Stability against breakup of a biexciton with hole masses 3 and 2 and electron masses 3 and 1

Four point charges move in continuous three-dimensional space, with H = Σ pᵢ²/2mᵢ + Σᵢ<ⱼ qᵢqⱼ/rᵢⱼ and ħ = 1. Particles 1 to 4 have charges +1, −1, +1, −1 and masses 3, 3, 2, 1. E is the bottom of the spectrum, at zero total momentum. Labels such as 12 name groups of particles. Is there a bound state, and by how much?

All bounds are rounded outwards (lower ones down, upper ones up), with T and the required −V rounded up. Percentages come from the printed numbers and, except the first trial function's, are rounded down.

By the HVZ theorem the continuum starts at the lowest breakup into two fragments. A trial energy proves binding only against lower bounds on those. A fragment with no attraction counts as 0, and a pair with attraction −g/r and ν = 1/mᵢ + 1/mⱼ has −g²/(2ν). Triples are bounded below by a verified local energy (Barta) or by their pairs. Upper bounds come from Gaussians or from their own breakups. Rounded outwards:
12: g = 1, ν = 2/3, energy −0.75
14: g = 1, ν = 4/3, energy −0.375
23: g = 1, ν = 5/6, energy −0.6
34: g = 1, ν = 1.5, energy [−0.33334, −0.33333]
123: [−0.75235, −0.75000], not shown to be below its pair 12
124: [−0.75130, −0.75000], not shown to be below its pair 12
134: [−0.38386, −0.38134], at least 1.6% below its pair 14
234: [−0.60083, −0.60000], not shown to be below its pair 23

The breakups are:
fragments | their charges | energy
12 + 34 | 0, 0 | [−1.08334, −1.08333]
14 + 23 | 0, 0 | −0.975
124 + 3 | −1, +1 | [−0.75130, −0.75000]
123 + 4 | +1, −1 | [−0.75235, −0.75000]
234 + 1 | −1, +1 | [−0.60083, −0.60000]
134 + 2 | +1, −1 | [−0.38386, −0.38134]
13 + 24 | +2, −2 | 0
The lowest is 12 + 34.

A first trial function is exp(−Σ aᵢⱼrᵢⱼ²), with a₁₂ = 0.64, a₁₄ = 0.0011, a₂₃ = 0.0027, a₃₄ = 0.12 and the rest zero. Its kinetic energy is (3/2)Σaν ≈ (3/2)(0.64 × 2/3 + 0.0011 × 4/3 + 0.0027 × 5/6 + 0.12 × 1.5) ≈ 0.916. Each ⟨1/r⟩ is √(8/(πΩ)), where Ω is the pair's resistance in a network of conductances aᵢⱼ: Ω₁₂ = 1.561, Ω₁₃ = 264.6, Ω₁₄ = 268.1, Ω₂₃ = 264.0, Ω₂₄ = 267.5, Ω₃₄ = 8.279. The potential energy is −1.277 + 0.09810 − 0.09746 − 0.09821 + 0.09757 − 0.5546 ≈ −1.832. The total, about −0.916, is 15% short of −1.08334.

Sums of such Gaussians, with every aᵢⱼ locally optimized as a random search adds terms, under a growing cap on their widths, give in ball arithmetic the upper bounds U. Margins are relative, and rounded down.
Gaussians | U | margin below −1.08334 | seconds
1 | −0.915 | −15.6% | 0.08
3 | −1.046 | −3.45% | 0.3
8 | −1.078 | −0.493% | 0.8
20 | −1.08221 | −0.105% | 1.8
60 | −1.08533 | 0.183% | 3.9
200 | −1.08631 | 0.274% | 14
With one Gaussian, this search didn't improve on the function above.

U first passes −1.08334 with 60 Gaussians. The system is bound, by at least 0.00297. A separate splitting of H into triples gives E ≥ −1.2017, so the binding energy is at most 0.119.

In the last trial state (⟨1/r⟩ is rounded so as to raise the energy, and ⟨r⟩ is uncertified):
pairs | qᵢqⱼ | ⟨1/r⟩ | ⟨r⟩ | ⟨r⟩ of the pair alone
12 | −1 | 1.4025 | 1.12 | 1.00
13 | +1 | 0.31199 | 5.56 | –
14 | −1 | 0.32559 | 5.70 | 2.00
23 | −1 | 0.40259 | 5.41 | 1.25
24 | +1 | 0.28948 | 5.77 | –
34 | −1 | 0.64333 | 2.32 | 2.25
Its potential energy is thus V ≤ −2.1725, and its kinetic energy is found to be T ≤ 1.0382/m₁ + 1.0884/m₂ + 0.29250/m₃ + 0.23124/m₄. For other masses the same state, best dilated, gives E ≤ −V²/(4T). That proves binding if it's below each breakup whose fragments don't have opposite charges, since a 1/r tail binds any that do. For example:
change | T | E ≤ | those breakups ≥ | verdict
m₁ × 0.8 | 1.1729 | −1.0060 | −1.0000 (12 + 34) | bound
m₁ × 1.25 | 1.0172 | −1.1599 | −1.1667 (12 + 34) | undecided
m₂ × 0.8 | 1.1771 | −1.0024 | −1.0000 (12 + 34) | bound
m₂ × 1.25 | 1.0138 | −1.1638 | −1.1667 (12 + 34) | undecided
m₃ × 0.8 | 1.1230 | −1.0507 | −1.0577 (12 + 34) | undecided
m₃ × 1.25 | 1.0572 | −1.1160 | −1.1072 (12 + 34) | bound
m₄ × 0.8 | 1.1442 | −1.0312 | −1.0358 (12 + 34) | undecided
m₄ × 1.25 | 1.0402 | −1.1343 | −1.1347 (12 + 34) | undecided
At the original masses it's enough that −V ≥ 2.1698 > √(4 × 1.0864 × 1.08334). The repulsions add up to at most 0.6015 and can only raise thresholds, so they could all be 0.44% stronger.

Suppose that only one level of the trial state's symmetry lay below ρ = −1.08334, which isn't proved. With the state's variance of 0.0457 and ρ − U ≥ 0.00297, Temple's inequality would give E ≥ −1.086311 − 0.0457/0.00297 ≥ −16.5, no better than −1.2017. A further calculation, which weights the residual by the inverse kinetic energy (Lehmann and Goerisch), would give −1.1250. Without the hypothesis, this shows only that some level lies between that value and ρ.